First hole band in a continuum model of twisted bilayer MoTe₂ at 2.5°

Take a moiré period of 8.1 nm and a mass of 0.6 mₑ, rounded so that a wave p = (h, j), in reciprocal vectors 60° apart, costs 51|p|² = 51(h² + hj + j²) meV. Summing over g = (1, 0), (−1, 1), (0, −1), and with illustrative couplings, one valley's holes see −10 Σ cos(g·r + 128°) in layer 1 and −10 Σ cos(g·r − 128°) in layer 2. Tunnelling out of layer 2 multiplies by −18 Σ exp(iq·r), over q = (−1/3, −1/3), (2/3, −1/3), (−1/3, 2/3). Bloch vector k has p = k + G + K in layer 1 and k + G − K in layer 2, with K = (1/3, 1/3). G is any reciprocal vector. With bands E₁(k) ≤ E₂(k) ≤ …, bound the first one's width W and the gap Δ = min E₂ − max E₁, and test whether the band is topological.

Bounds not marked as approximate are rounded outwards (lower ones down, upper ones up), scaled squared distances up and margins down. Percentages and bounds on W and Δ come from the printed numbers.

The potential is at least −29.8 and the tunnelling at most 54 in norm, so H ≥ 51|p|² − 83.8. Using that on the waves beyond a cutoff, in the Schur complement, gives a lower matrix to set against Ritz's. At Γ and ±K, combine each wave with its turns by 120°, which takes (1, 0) to (−1, 1), and by 240°, weighted by 1, ωᵐ and ω²ᵐ, with ω = exp(2πi/3). H conserves this rotation index m, and the waves with |p|² ≤ 1/3 give these small matrices:

k | m | layer: diagonal entry | size of coupling | lowest level ≤ | with more waves
Γ | 0 | 1: 17 − 10 cos 128° ≈ 23.16; 2: 17 − 10 cos 128° ≈ 23.16 | 36 | −12.84 | [−14.72, −14.71]
Γ | 1 | 1: 17 − 10 cos 248° ≈ 20.75; 2: 17 − 10 cos 248° ≈ 20.75 | 18 | 2.75 | [−4.10, −4.09]
Γ | 2 | 1: 17 − 10 cos 8° ≈ 7.10; 2: 17 − 10 cos 8° ≈ 7.10 | 18 | −10.90 | [−11.92, −11.91]
K | 0 | 1: 17 − 10 cos 128° ≈ 23.16; 2: 0 | 18√3 | −21.67 | [−23.39, −23.38]
K | 1 | 1: 17 − 10 cos 8° ≈ 7.10 | – | 7.10 | [−4.34, −4.33]
K | 2 | 1: 17 − 10 cos 248° ≈ 20.75 | – | 20.75 | [3.87, 3.88]

Inversion with the layers swapped gives −K the levels of K, with the same m. In the whole zone |k| ≤ 1/√3, and one lower matrix serves for all levels below −3 if the omitted waves lie higher:

waves | omitted waves at least | upper − lower for E₁ and E₂ at the corners
24 | 51(√(13/3) − 1/√3)² − 83.8 ≈ 32 | up to about 0.43
42 | 51(√(19/3) − 1/√3)² − 83.8 ≈ 108 | up to about 0.0055

The symmetry k → −k, the rotations and a mirror with complex conjugation leave 1/12 of the zone, a triangle with corners Γ = (0, 0), M = (1/2, 0) and K = (1/3, 1/3). Cut it into cells, and let μ ≤ E₁ be the lower matrix's least eigenvalue. For any point c, μ − 51|k − c|² is concave in k, so its least value at the corners bounds the whole cell. With rounded entries, four triangles give E₁ ≥ −23.76:

corners | μ there | c | 51 × squared distance to c | least difference
Γ, M, (1/6, 1/6) | −14.72, −22.72, −20.99 | (0.4, 0.01) | 8.37, 0.47, 2.17 | −23.19
(1/6, 1/6), (1/3, 1/12), K | −20.99, −22.21, −23.39 | (0.33, 0.25) | 2.41, 1.39, 0.37 | −23.76
(1/3, 1/12), (5/12, 1/6), K | −22.21, −23.05, −23.39 | (0.33, 0.25) | 1.39, 0.37, 0.37 | −23.76
(1/3, 1/12), M, (5/12, 1/6) | −22.21, −22.72, −23.05 | (0.45, 0.11) | 0.89, 0.47, 0.13 | −23.19

From above, freeze each cell's lowest state at its centre. Its energy is convex in k, so the corners prove E₁ ≤ −13.26:

corners | frozen state's energy there
Γ, (1/4, 0), (1/12, 1/12) | −13.26, −19.64, −17.51
(1/12, 1/12), (1/4, 0), (1/6, 1/6) | −17.59, −19.60, −20.66
(1/6, 1/6), M, K | −20.41, −21.27, −22.45
(1/4, 0), M, (1/6, 1/6) | −19.97, −22.16, −20.00

E₂ is bounded from below like E₁, after adding to the lower matrix a large multiple of the projector on the centre's lowest state, which has rank one. Conversely, E₁ ≤ −23.3833 at K, E₁ ≥ −14.7151 at Γ and E₂ ≤ −11.9137 at Γ, so Δ ≤ 2.8014 and W ≥ 8.6682. The slack is the distance to that, as a share of it. Now bisect the worst cell repeatedly, each half keeping its parent's bound if that is better. Here the corner values and distances aren't rounded.

triangles, at most | min E₁ ≥ | max E₁ ≤ | min E₂ ≥ | W ≤ | slack | time
4 | −23.70 | −13.26 | −12.73 | 10.44 | 20% | 0.1 s
16 | −23.3892 | −14.7133 | −11.9153 | 8.6759 | 0.089% | 0.4 s

So 8.6682 ≤ W ≤ 8.6759 and 2.7980 ≤ Δ ≤ 2.8014 meV. The band is isolated, with Δ/W ≥ 0.32, and has m = 0, 0 and 0 at Γ, K and −K. Up to sign, their sum is the Chern number modulo 3, so that is a multiple of 3, perhaps zero.

As the bias (half of which is added to layer 1, and half taken from the last layer) varies from its 0 meV, these are the lowest state's m and the least margin by which it lies below the next:

bias | Γ | K | −K
0 | 0, by 2.7 | 0, by 19 | 0, by 19
5 | 0, by 2.6 | 0, by 21 | 0, by 16
15 | 0, by 1.7 | 0, by 26 | 0, by 11
40 | 2, by 2.0 | 0, by 39 | 0, by 3.0
80 | 2, by 6.9 | 0, by 44 | 1, by 4.8

So bands 1 and 2 touch at Γ between 15 and 40, and at −K between 40 and 80.